Casimir bounds for spins 1/2 on a polyhedron of 4 triangles, 4 pentagons and 1 hexagon

All 12 sites have spin s = 1/2. H = Σ J Sᵢ·Sⱼ over 19 bonds:
J = 1 on the path 1–2–…–12, 1–3, 1–6, 2–9, 4–11, 5–7, 6–8, 7–12, 10–12
Bound E₀, the lowest of its 4096 energies, by splitting H into solvable pieces.

Bounds are rounded outwards (lower ones down, upper ones up). Gaps, the slack and its shares come from the printed numbers.

If H is a sum of pieces, E₀ is at least the sum of their lowest eigenvalues. S(A) sums the spins on the sites A, so S(A)² = Σ s(s+1) + 2Σ Sᵢ·Sⱼ. Two such spins of sizes a and b, coupled to c (written a ⊗ b → c), have S(A)·S(B) = [c(c+1) − a(a+1) − b(b+1)]/2. Images are under the 4 symmetries generated by (2 3)(4 9)(5 8)(10 11) and (1 12)(2 10)(3 11)(6 7).

Minimizing each bond, E₀ ≥ −19×(1/2)×(1/2 + 1) = −14.25. That would need S₆·S(1,5,7,8) = −4×0.75 = −3, below its minimum −1.5.

A star is a site with some of its neighbours. A linear program shares the couplings among stars:
  0.5 S₆·S(1,5,7,8) ≥ −0.5×(1/2)×(2 + 1) = −0.75; likewise S₇·S(5,6,8,12)
  0.5 S₁·S(2,3,6) ≥ −0.5×(1/2)×(3/2 + 1) = −0.625; likewise S₁₂·S(7,10,11)
  0.5 S₂·S(1,3,9) ≥ −0.5×(1/2)×(3/2 + 1) = −0.625; likewise S₃·S(1,2,4), S₁₀·S(9,11,12) and S₁₁·S(4,10,12)
  0.5 S₄·S(3,5,11) ≥ −0.5×(1/2)×(3/2 + 1) = −0.625; likewise S₉·S(2,8,10)
  0.5 S₅·S(4,6,7) ≥ −0.5×(1/2)×(3/2 + 1) = −0.625; likewise S₈·S(6,7,9)
Pairs in several pieces get their full J: 2×0.5 = 1 on 1–2, 1–6, 2–3, 2–9, 4–5, 5–6, 6–7 (and pairs equivalent by symmetry). So E₀ ≥ −2×0.75 − 2×0.625 − 4×0.625 − 2×0.625 − 2×0.625 = −7.75. No weights do better: ⟨Sᵢ·Sⱼ⟩ = −0.5 on 1–2, 1–3, 2–3, 10–11, 10–12, 11–12; −0.25 on 1–6, 2–9, 3–4, 4–11, 5–6, 5–7, 6–8, 7–8, 7–12, 9–10; −0.75 on 4–5, 6–7, 8–9 obeys all such inequalities at this energy. But it makes S(1,2,3)² = 2.25 + 2×(−3×0.5) = −0.75, below its minimum 0.75.

Adding triangles:
  0.5 S₆·S(1,5,7,8) ≥ −0.5×(1/2)×(2 + 1) = −0.75; likewise S₇·S(5,6,8,12)
  S₄·S(3,5,11) ≥ −(1/2)×(3/2 + 1) = −1.25; likewise S₉·S(2,8,10)
  0.5 S₆·S(1,5,8) ≥ −0.5×(1/2)×(3/2 + 1) = −0.625; likewise S₇·S(5,8,12)
  0.5 S(1,2,3)² ≥ 0.5×(1/2)×(3/2) = 0.375; likewise S(10,11,12)²
Pairs in several pieces get their full J: 2×0.5 = 1 on 1–6, 5–6, 6–7 (and pairs equivalent by symmetry). Subtract the squares' s(s+1) terms, 3×0.75 = 2.25. So E₀ ≥ −2×0.75 − 2×1.25 − 2×0.625 + 2×0.375 − 2.25 = −6.75. Bicliques such as S(5,8)·S(6,7) gain nothing.

S(A)², S(B)² and S(A)·S(B) commute, so mixed pieces are solvable too, bonded or not:
  (1/7) S(6,7)·S(1,5,8,12) + (3/14) S(6,7)² is least at 1 ⊗ 2 → 1: (1/7)×(−3) + (3/14)×2 = 0
  (4/7) S₆·S(1,5,7,8) + (1/14) S(1,5,7,8)² is least at 1/2 ⊗ 2 → 3/2: (4/7)×(−3/2) + (1/14)×6 = −3/7 [2 images]
  S₄·S(3,5,11) ≥ −(1/2)×(3/2 + 1) = −5/4; likewise S₉·S(2,8,10)
  (1/7) S₆·S(1,5,8) − (1/14) S(1,5,8)² is least at 1/2 ⊗ 3/2 → 1: (1/7)×(−5/4) − (1/14)×(15/4) = −25/56 [2 images]
  (1/2) S(1,2,3)² ≥ (1/2)×(1/2)×(3/2) = 3/8; likewise S(10,11,12)²
  −(2/7) S₆·S(7,12) + (1/14) S(7,12)² is least at 1/2 ⊗ 1 → 3/2: −(2/7)×(1/2) + (1/14)×2 = 0 [2 images]
Pairs in several pieces get their full J: 1/7 − 1/7 = 0 on 1–5; 4/7 + 3×1/7 = 1 on 1–6, 5–6; 2×1/7 − 2/7 = 0 on 1–7; 2×1/7 − 2×1/7 = 0 on 5–8; 2×4/7 + 3/7 − 2×2/7 = 1 on 6–7 (and pairs equivalent by symmetry). Subtract the squares' s(s+1) terms, (27/7)×(3/4) = 81/28. So E₀ ≥ −2×3/7 − 2×5/4 − 2×25/56 + 2×3/8 − 81/28 = −179/28.

Any state's mean energy bounds E₀ from above. A collinear state with 2, 4, 6, 7, 10 down frustrates 1–3, 6–7, 8–9, 11–12 and gives −15×0.25 + 4×0.25 = −2.75. In a coupled state Sᵢ acts as gᵢS(A) (projection theorem), with g = 1 at first. Joining A to B adds the energy K times the product S(A)·S(B), where K = Σ J gᵢgⱼ over the bonds between them:
  Align S(1,5) to 1: g = 1/2.
  Align S(2,4) to 1: g = 1/2.
  Align S(8,12) to 1: g = 1/2.
  Align S(9,11) to 1: g = 1/2.
  S(1,5) with S₆, 1 ⊗ 1/2 → 1/2: product (0.75 − 2 − 0.75)/2 = −1, K = 2×1×(1/2) = 1, energy −1; g scales by (2 − 1)/0.75 = 4/3 and −1/3.
  S(1,5,6) with S₃, 1/2 ⊗ 1/2 → 1: product (2 − 0.75 − 0.75)/2 = 0.25, K = 1×(2/3) = 2/3, energy 1/6; g scales by 1/2 and 1/2.
  S₇ with S(8,12), 1/2 ⊗ 1 → 1/2: product (0.75 − 0.75 − 2)/2 = −1, K = 2×1×(1/2) = 1, energy −1; g scales by (0.75 − 1)/0.75 = −1/3 and 4/3.
  S(1,3,5,6) with S(2,4), 1 ⊗ 1 → 0: product (0 − 2 − 2)/2 = −2, K = 2×1×(1/3)×(1/2) + 2×1×(1/2)×(1/2) = 5/6, energy −5/3.
  S(9,11) with S₁₀, 1 ⊗ 1/2 → 1/2: product (0.75 − 2 − 0.75)/2 = −1, K = 2×1×(1/2) = 1, energy −1; g scales by (2 − 1)/0.75 = 4/3 and −1/3.
  S(7,8,12) with S(9,10,11), 1/2 ⊗ 1/2 → 0: product (0 − 0.75 − 0.75)/2 = −0.75, K = 2×1×(2/3)×(2/3) + 1×(−1/3)×(2/3) = 2/3, energy −0.5.
So E₀ ≤ −3×1 + 1/6 − 5/3 − 0.5 = −5, with S = 0.

method | certified E₀ | relative gap to −5.5411
19 bonds | ≥ −14.2500 | 157%
+ 62 stars | ≥ −7.7500 | 40%
+ 4 triangles | ≥ −6.7500 | 22%
+ 1 biclique | ≥ −6.7500 | 22%
11 pieces as above | ≥ −6.3929 | 15%
best mixed pieces found on pairs, ≤ 6 connected sites, stars or bicliques (0.1 s) | ≥ −6.3576 | 15%
SDP, ⟨O†O⟩ ≥ 0 for O linear in the spins (23 moments, <0.1 s) | ≥ −9.1692 | 65%
SDP, O quadratic (428 moments, 0.3 s) | ≥ −5.7432 | 3.6%
collinear | ≤ −2.7500 | 50%
coupled | ≤ −5.0000 | 9.8%
diagonalization (blocks ≤ 297, <0.1 s) | −5.5412 to −5.5411 | 0

Uncertified ⟨Sᵢ·Sⱼ⟩, averaged over images, in the ground state (coupled state in brackets): −0.146 (−0.083) on 1–2, −0.520 (−0.500) on 1–6, −0.377 (−0.500) on 2–3, −0.352 (−0.250) on 2–9, −0.365 (−0.333) on 4–5, −0.266 (−0.250) on 5–6, 0.039 (0.000) on 6–7. The last split's slack, −5.5411 + 6.3929 = 0.8518, divides among its pieces by how far their means in that state (from unrounded correlations) exceed their minima:
piece | mean | minimum | share with images
S₄·S(3,5,11) | −1.069 | −1.25 | 42%
(1/7) S₆·S(1,5,8) − (1/14) S(1,5,8)² | −0.357 | −25/56 | 21%
0.5 S(1,2,3)² | 0.455 | 0.375 | 19%
(4/7) S₆·S(1,5,7,8) + (1/14) S(1,5,7,8)² | −0.395 | −3/7 | 8%
−(2/7) S₆·S(7,12) + (1/14) S(7,12)² | 0.024 | 0 | 6%
(1/7) S(6,7)·S(1,5,8,12) + (3/14) S(6,7)² | 0.036 | 0 | 4%

Diagonalization finds S = 0 for the ground state. It puts other total spins, led by 1, above −5.3072, so at least 0.2339 higher.